The Hartree–Fock weight in proflavine, from energy moments

Proflavine, C₁₃H₁₁N₃, has the SMILES Nc1ccc2cc3ccc(N)cc3nc2c1, whose order numbers its heavy atoms. It is held planar, with these (y, z) in Å and their images under y → −y: N1 (4.80, 1.27), C2 (3.60, 0.58), C3 (3.64, −0.85), C4 (2.49, −1.58), C5 (1.21, −0.94), C6 (0, −1.64), C12 (−2.38, 1.23), C13 (−1.16, 0.51), N14 (0, 1.19), H on N1 (4.81, 2.28), H on N1 (5.68, 0.79). The other hydrogens lie on the outer bisectors, with C–H = 1.09 Å. Ĥ is the Coulomb Hamiltonian of 6 of its 18 valence π electrons (104 electrons in all are frozen) in 10 orbitals: π₇² π₈² π₉² of Hartree–Fock (RHF) in 6-31G, and the 7 virtual π combinations closest to the STO-3G space. Its rounded integrals define a finite-basis problem, not the continuum one. Energies are in mEh, with totals counted from E(RHF) = −661.806 Eh. The Fock levels are π₇ −337 (17% each on C12 and C16), π₈ −268 (17% each on C5 and C7), π₉ −254, π₁₀ 128 (25% on C6), π₁₁ 208 (20% each on C13 and C15), π₁₂ 248 (18% each on C4 and C8), π₁₃ 309 (17% on N14), π₁₄ 334 (18% each on C10 and C2), π₁₅ 448 (12% each on C10 and C2) and π₁₆ 522. Percentages are uncertified weights of orbitals on atoms and, below, of vectors in excitations i → a of the RHF determinant (only the largest are listed).

ψ is the lowest of 2500 ¹A₁ states (in C₂v), with energy E₀. Bound w = |⟨Φ|ψ⟩|², for the RHF determinant Φ, from its Lanczos coefficients a_k (diagonal) and b_k, which encode its energy moments, and a sharp floor under the second level. Bounds are rounded outwards. Widths are taken from the printed bounds; other table entries, intermediate steps and diagnostics use unrounded values.

As exceptions, (V/D)², the share of the variance and the share of the slack come from the printed numbers.

The second ¹A₁ level (83% π₉ → π₁₀), rounded down, is β = 187. A verified Cholesky factorization of Ĥ − β plus a rank-one term proves that only ψ lies below it (this step needs the whole matrix, and is not timed below). So w is Φ's whole weight below 187. These are the heaviest excitations in ψ, each with the norm V and mean energy D of its part of ĤΦ, and the first-order weight (V/D)² (all uncertified):
excitation | coupling V | energy D | (V/D)² | weight in ψ
π₈ π₉ → π₁₀ π₁₁ | 50 | 585 | 0.0073 | 0.0068
π₉² → π₁₀² | 36 | 491 | 0.0054 | 0.0053
π₇ π₉ → π₁₀ π₁₂ | 40 | 760 | 0.0028 | 0.0044
π₇ π₈ → π₁₁ π₁₂ | 48 | 791 | 0.0037 | 0.0035
π₈² → π₁₁² | 35 | 644 | 0.0030 | 0.0021

Their V² make up 27% of the variance, b₁² = 181.89². With a₁ = 0, Cantelli's inequality gives w ≥ 187²/(187² + 181.89²) ≈ 0.513. Next, a₂ = 907.28, so the Ritz values are 453.64 ∓ √(453.64² + 181.89²) = −35.11 and 942.39. As E₀ is below the first, averaging (Ĥ − 942.39)² in Φ gives w ≤ (181.89² + 942.39²)/977.50² ≈ 0.965 (Gauss). For the other side, the pivots of the Lanczos matrix minus β start from d₁ = −187, with d₂ = 907.28 − 187 + 181.89²/187 = 897.2. Closing the chain with a* = β + b₂²/d₂ = 187 + 372.17²/897.2 = 341.4 makes β an eigenvalue, with the levels −54.1, 187 and 1115.8 (Gauss–Radau) and the lowest eigenvector (1, −0.2976, 0.2800). No spectrum with these moments has less weight below β (Chebyshev–Markov–Stieltjes), so w ≥ 1/(1 + 0.2976² + 0.2800²) ≈ 0.856.

Repeating this for 10 steps (45 ms to find a_k and b_k), the lowest levels also enclose E₀ (Lehmann, Ritz). The last column uses the uncertified w = 0.94564:
k | a_k | b_k | d_k | a* | E₀ ≥ | E₀ ≤ | w ≥ | w ≤ | width/(1 − w)
1 | 0 | 182 | −187 | 10 | −177.0 | 0 | 0.513 | 1 | 9.0
2 | 907 | 372 | 897 | 341 | −54.2 | −35.1 | 0.856 | 0.965 | 2.0
3 | 1336 | 610 | 995 | 561 | −43.1 | −39.1 | 0.923 | 0.953 | 0.55
4 | 1640 | 751 | 1079 | 710 | −41.1 | −39.9 | 0.9393 | 0.9488 | 0.17
5 | 1866 | 942 | 1156 | 954 | −40.58 | −40.22 | 0.9435 | 0.9473 | 0.070
6 | 2004 | 932 | 1050 | 1014 | −40.45 | −40.32 | 0.9449 | 0.9465 | 0.029
7 | 2041 | 1019 | 1027 | 1198 | −40.412 | −40.361 | 0.94536 | 0.94609 | 0.013
8 | 2146 | 977 | 948 | 1193 | −40.400 | −40.379 | 0.94553 | 0.94586 | 0.0061
9 | 2109 | 1006 | 916 | 1292 | −40.3955 | −40.3875 | 0.94560 | 0.94575 | 0.0028
10 | 2098 | 970 | 806 | 1355 | −40.3942 | −40.3911 | 0.945625 | 0.945687 | 0.0011

At k = 3, 75% of the slack is in the lower bound, whose spectrum puts 0.041 at 187. The true second level has 0.0022, and the heaviest excited levels have 0.0022 at 187 (83% π₉ → π₁₀), 0.0053 at 442 (27% π₇ π₈ → π₁₀²) and 0.0023 at 616 (11% π₉² → π₁₀ π₁₄), uncertified. Lowering β to 73 or 5 would leave w ≥ 0.861 or 0.595. Knowing E₀ = −40.39 would give Eckart's w ≥ 187/227.39 ≈ 0.822, and Gordon's w ≤ 1/(1 + (40.39/181.89)²) ≈ 0.954, and then [0.931, 0.948] at k = 2, [0.9428, 0.9465] at k = 3 and [0.9449, 0.9460] at k = 4.